Freezing one spin at a time: a lower bound for a 15-site piece of the square lattice in the Hubbard model

The sites, with one orbital each, lie on a square grid:

 1   2   3
 4   5   6   7   8   9  10
11  12  13          14  15

The 19 nearest-neighbour bonds are 1–2–3, 4–5–…–10, 11–12–13, 14–15, 1–4, 2–5, 3–6, 4–11, 5–12, 6–13, 9–14 and 10–15. The Hamiltonian is H = −Σ tᵢⱼhᵢⱼ + U Σ nᵢ↑nᵢ↓, where hᵢⱼ = Σσ (c†ᵢσ cⱼσ + h.c.) hops along a bond. The hopping tᵢⱼ is −0.2 on the diagonals 1–5, 2–4, 2–6, 3–5, 3–7, 4–12, 5–11, 5–13, 6–12, 7–13, 8–14, 9–15 and 10–14, and 1 on the other bonds, with U = 3.

We bound E₀, the lowest energy of this finite lattice model with 12 electrons, from below using only 15×15 matrices.

Bounds are rounded outwards (lower ones down, upper ones up), unless marked “about”. Gaps and percentages come from the printed numbers.

The one-electron levels are −2.470, −1.970, −1.590, −1.414, −1.183, −0.564, −0.400, −0.200, 0, 0.008, 0.907, 1.414, 1.744, 2.412 and 3.307, so 12 free electrons close a shell below a gap of 0.164. Minimizing the one-body part and the interaction separately gives about −18.38. From above, the best determinant found, which breaks spin symmetry with |n↑ − n↓| up to 0.72, gives −11.519 and a matrix-product state of bond dimension 200 gives E₀ ≤ −13.027, a correlation energy of 1.508.

Every multiplet has a state with six electrons of each spin. Write H = H↑ + H↓, where H↑ has the up spins' one-body terms and half of the interaction. The down electrons don't move in H↑ (a Falicov–Kimball model), so its minimum is found by freezing them on six sites, raising those by 1.5, and filling the lowest six levels. H↓ has the same minimum. There are 5,005 patterns, in 2,788 symmetry classes, and all were bounded in interval arithmetic in 0.1 s. These are the lowest eight and the highest two. A bond is cut if just one of its ends holds a frozen electron.

frozen on | equivalent patterns | nearest-neighbour bonds cut | moving electrons there | energy ≥
{3, 5, 7, 10, 13, 14} | 1 | 14 | 0.89 | −7.2697
{3, 5, 7, 10, 13, 15} | 1 | 12 | 0.80 | −7.2513
{1, 3, 5, 10, 13, 15} | 2 | 12 | 0.84 | −7.2509
{1, 3, 5, 10, 13, 14} | 2 | 14 | 0.95 | −7.2496
{1, 3, 5, 7, 10, 14} | 2 | 14 | 0.91 | −7.2493
{1, 3, 5, 7, 10, 13} | 2 | 14 | 0.88 | −7.2488
{1, 3, 5, 10, 11, 15} | 2 | 12 | 0.85 | −7.2460
{1, 3, 5, 10, 11, 14} | 2 | 14 | 0.97 | −7.2428
{2, 5, 6, 7, 8, 9} | 2 | 8 | 1.41 | −6.1909
{4, 5, 6, 7, 8, 9} | 1 | 8 | 1.43 | −6.1724

With {3, 5, 7, 10, 13, 14} frozen, the filled levels are −2.047, −1.561, −1.212, −1.202, −0.771 and −0.477, and the next is 0.327. Before rounding, the filled levels add up to the table's first energy, so E₀ ≥ 2×(−7.2697) = −14.5394. That closes 72% of the distance from −18.38 to the upper bound and leaves 100% of the correlation energy.

Nothing yet makes the frozen and the moving electrons share one density, as the two spins do at Sᶻ = 0 in any multiplet. Adding Σ wᵢ(nᵢ↑ − nᵢ↓) to H↑ and subtracting it from H↓ leaves H unchanged, and keeps the halves mirror images. A moving electron now pays wᵢ and a frozen one −wᵢ. The table gives mean densities per spin and site for the pattern above, each rounded on its own, and tuned values of w, with w₁ = 0.

equivalent sites | frozen | moving | trial state | w
1, 11 | 0 | 0.41 | 0.39 | 0
2, 12 | 0 | 0.66 | 0.43 | 0.1
3, 13 | 1 | 0.13 | 0.41 | 0
4 | 0 | 0.62 | 0.43 | 0.09
5 | 1 | 0.15 | 0.43 | 0.02
6 | 0 | 0.71 | 0.43 | 0.15
7 | 1 | 0.16 | 0.40 | 0.02
8 | 0 | 0.49 | 0.41 | 0.06
9 | 0 | 0.50 | 0.40 | 0.06
10 | 1 | 0.15 | 0.31 | −0.06
14 | 1 | 0.16 | 0.35 | −0.06
15 | 0 | 0.65 | 0.39 | −0.01

lowest patterns now | bonds cut | filled levels' sum ≥ | Σw over the pattern | energy ≥
{1, 4, 8, 9, 11, 15} | 8 | −6.7073 | 0.2 | −6.9073
{2, 3, 4, 7, 10, 11} | 10 | −6.7563 | 0.15 | −6.9063
{1, 2, 4, 8, 10, 11} | 8 | −6.7131 | 0.19 | −6.9031
{1, 3, 4, 5, 10, 12} | 10 | −6.7528 | 0.15 | −6.9028
{1, 4, 6, 8, 9, 11} | 10 | −6.5423 | 0.36 | −6.9023
{1, 2, 4, 8, 11, 14} | 8 | −6.7112 | 0.19 | −6.9012

So E₀ ≥ 2×(−6.9073) = −13.8146, and the gap shrinks by 48%, to 52% of the correlation energy. For other U and electron numbers N the same steps give:

U | N | a lowest pattern at w = 0 | bonds cut | E₀ ≥ | with tuned w | E₀ ≤ (determinant)
−4 | 12 | {2, 4, 6, 9, 12, 15} | 18 | −34.561 | −33.877 | −31.679
0.5 | 12 | {1, 3, 5, 10, 11, 14} | 14 | −17.568 | −17.266 | −17.112
2 | 12 | {1, 3, 5, 10, 13, 14} | 14 | −15.551 | −14.886 | −13.597
4 | 12 | {3, 5, 7, 10, 13, 15} | 12 | −13.791 | −13.056 | −10.138
8 | 12 | {3, 7, 8, 10, 14, 15} | 6 | −12.524 | −11.692 | −8.095
16 | 12 | {7, 8, 9, 10, 14, 15} | 1 | −12.222 | −11.307 | −7.462
3 | 6 | {1, 2, 3} | 3 | −11.549 | −11.230 | −10.327
3 | 8 | {7, 8, 14, 15} | 4 | −13.659 | −13.320 | −11.754
3 | 10 | {1, 10, 11, 14, 15} | 6 | −14.580 | −14.050 | −12.237
3 | 14 | {1, 3, 5, 7, 11, 13, 15} | 16 | −13.573 | −13.062 | −10.634
3 | 16 | {1, 3, 7, 8, 9, 11, 13, 15} | 13 | −10.739 | −10.456 | −8.088
3 | 18 | {1, 2, 4, 6, 7, 8, 9, 12, 15} | 14 | −6.619 | −5.980 | −3.937